Critical couplings of the finite-range well 3 − r² in four dimensions, from Birman–Schwinger traces

In the continuum in four dimensions, H = −∇² − g v(r) (ħ = 1, mass ½), with v(r) = 3 − r² for r < 1 and v = 0 beyond. Bound states with ℓ = 0 appear at couplings g₁ < g₂ < …. Bound the first two from the sums Tₙ = Σⱼ gⱼ⁻ⁿ, then repeat for ℓ = 1 and for ℓ = 2.

Bounds are rounded outwards (lower ones down, upper ones up). Percentages come from the printed numbers.

At zero energy the radial function is f, with f″ + 3f′/r = −g v f and f(0) = 1. It joins 1/r² at r = 1 when the Jost function D(g) = f(1) + f′(1)/2 vanishes. In f = Σ(−g)ⁿfₙ, with f₀ = 1, the step from v fₙ to fₙ₊₁ turns r^p into r^(p+2)/((p + 2)(p + 4)). With D = Σ(−g)ⁿdₙ, so that dₙ₊₁ = ∫₀¹ r v fₙ dr/2:

v f₀ = 3 − r²
f₁ = 3r²/8 − r⁴/24
d₁ = 3/4 − 1/8 = 5/8 = 0.625
v f₁ = 9r²/8 − r⁴/2 + r⁶/24
f₂ = 3r⁴/64 − r⁶/96 + r⁸/1920
d₂ = 9/64 − 1/24 + 1/384 = 13/128 = 0.1015625
v f₂ = 9r⁴/64 − 5r⁶/64 + 23r⁸/1920 − r¹⁰/1920
f₃ = 3r⁶/1024 − r⁸/1024 + 23r¹⁰/230400 − r¹²/322560
d₃ = 3/256 − 5/1024 + 23/38400 − 1/46080 = 427/57600 ≈ 0.007413194
v f₃ = 9r⁶/1024 − 3r⁸/512 + 49r¹⁰/38400 − 11r¹²/100800 + r¹⁴/322560
f₄ = 9r⁸/81920 − r¹⁰/20480 + 7r¹²/921600 − 11r¹⁴/22579200 + r¹⁶/92897280
d₄ = 9/16384 − 3/10240 + 49/921600 − 11/2822400 + 1/10321920 = 7363/24084480 ≈ 0.0003057155
d₅ ≈ 8.087133×10⁻⁶, d₆ ≈ 1.487589×10⁻⁷

Decimals are shown rounded, and later steps use unrounded values. D is the determinant Π(1 − g/gⱼ) of a positive kernel, so T₁ = d₁, T₂ = d₁T₁ − 2d₂, and so on by Newton's identities:

T₂ = 25/64 − 13/64 = 3/16 = 0.1875
T₃ = 15/128 − 65/1024 + 427/19200 = 5833/76800 ≈ 0.07595052
T₄ = 5833/122880 − 39/2048 + 427/92160 − 7363/6021120 = 287537/9031680 ≈ 0.03183649
T₅ ≈ 0.01342342, T₆ ≈ 0.005666120

Positivity means Tₙ^(−1/n) < g₁ < Tₙ₋₁/Tₙ. By Bonferroni's inequalities, the first zero of D cut off at order n is a lower bound for odd n and an upper one for even n. A validated node count gives 2.36841286 < g₁ < 2.36841287, and brackets give each printed bound's relative error, from the middle of that interval.

n | Tₙ^(−1/n) | Tₙ₋₁/Tₙ | zero at order n
1 | 1.60 (32%) | none | 1.60 (32%)
2 | 2.309 (2.5%) | 3.34 (41%) | none
3 | 2.3613 (0.30%) | 2.47 (4.3%) | 2.334 (1.5%)
4 | 2.3673 (0.047%) | 2.386 (0.74%) | 2.3708 (0.10%)
5 | 2.36824 (0.0073%) | 2.3718 (0.14%) | 2.36831 (0.0043%)
6 | 2.368385 (0.0012%) | 2.36907 (0.028%) | 2.3684162 (0.00014%)

Four traces also define a 2×2 Ritz problem, (T₁ − gT₂)(T₃ − gT₄) = (T₂ − gT₃)², or g² − 28.16425g + 61.30039 = 0. Its roots G₁ ≈ 2.3772 and G₂ ≈ 25.7871 give g₁ ≤ 2.3772, 2.0 times closer than T₃/T₄, and g₂ ≤ 25.8. Taking G₂⁻⁴ ≈ 2.261×10⁻⁶ out of T₄ raises that trace's bound from 2.367383 to g₁ ≥ 2.367426, which removes 4.2% of its error. Taking G₁⁻² ≈ 0.17696 out of T₂ gives g₂ ≥ 9.7, which is 17% below the node count's g₂ ≈ 11.688.

For ℓ = 1, the divisor is (p + 2)(p + 6) and D = f(1) + f′(1)/4:
v f₀ = 3 − r²
f₁ = r²/4 − r⁴/32
d₁ = 3/8 − 1/16 = 5/16 = 0.3125
v f₁ = 3r²/4 − 11r⁴/32 + r⁶/32
f₂ = 3r⁴/128 − 11r⁶/1920 + r⁸/3072
d₂ = 3/64 − 11/768 + 1/1024 = 103/3072 ≈ 0.03352865
v f₂ = 9r⁴/128 − 13r⁶/320 + 103r⁸/15360 − r¹⁰/3072
f₃ = 3r⁶/2560 − 13r⁸/30720 + 103r¹⁰/2150400 − r¹²/589824
d₃ = 3/1024 − 13/10240 + 103/614400 − 1/147456 = 6713/3686400 ≈ 0.001821018
d₄ = 552301/9248440320
T₂ = 25/256 − 103/1536 = 47/1536 ≈ 0.03059896
T₃ = 235/24576 − 515/49152 + 6713/1228800 = 1397/307200 ≈ 0.004547526
T₄ = 1397/983040 − 4841/4718592 + 6713/11796480 − 552301/2312110080 ≈ 0.0007253552
Then g² − 57.76701g + 319.9785 = 0, so 6.093 ≤ g₁ ≤ 6.206 and, from T₂, 14.6 ≤ g₂ ≤ 51.6.

For ℓ = 2, the divisor is (p + 2)(p + 8) and D = f(1) + f′(1)/6:
v f₀ = 3 − r²
f₁ = 3r²/16 − r⁴/40
d₁ = 1/4 − 1/24 = 5/24 ≈ 0.2083333
v f₁ = 9r²/16 − 21r⁴/80 + r⁶/40
f₂ = 9r⁴/640 − 7r⁶/1920 + r⁸/4480
d₂ = 3/128 − 7/960 + 1/1920 = 1/60 ≈ 0.01666667
v f₂ = 27r⁴/640 − r⁶/40 + 29r⁸/6720 − r¹⁰/4480
f₃ = 3r⁶/5120 − r⁸/4480 + 29r¹⁰/1075200 − r¹²/967680
d₃ = 3/2560 − 1/1920 + 29/403200 − 1/322560 = 129/179200 ≈ 0.0007198661
d₄ = 12727/650280960
T₂ = 25/576 − 1/30 = 29/2880 ≈ 0.01006944
T₃ = 29/13824 − 1/288 + 387/179200 = 3799/4838400 ≈ 0.0007851769
T₄ = 3799/23224320 − 29/172800 + 43/286720 − 12727/162570240 = 6091/90316800 ≈ 0.00006744039
Then g² − 98.16793g + 50198400/50521 = 0, so 11.035 ≤ g₁ ≤ 11.46 and, from T₃, 20.2 ≤ g₂ ≤ 86.8.

In these two cases node counts give g₁ ≈ 6.1103 and 11.111, and g₂ ≈ 19.120 and 27.828, so g₂/g₁ goes from 4.93 to 3.13 and 2.50. Bargmann's 1/T₁ now falls short of g₁ by 48% and 57%, and T₂^(−1/2) by 6.4% and 10%. These intervals don't order the second ℓ = 0 level and the first ℓ = 2 level, which the node count puts at g ≈ 11.688 and 11.111.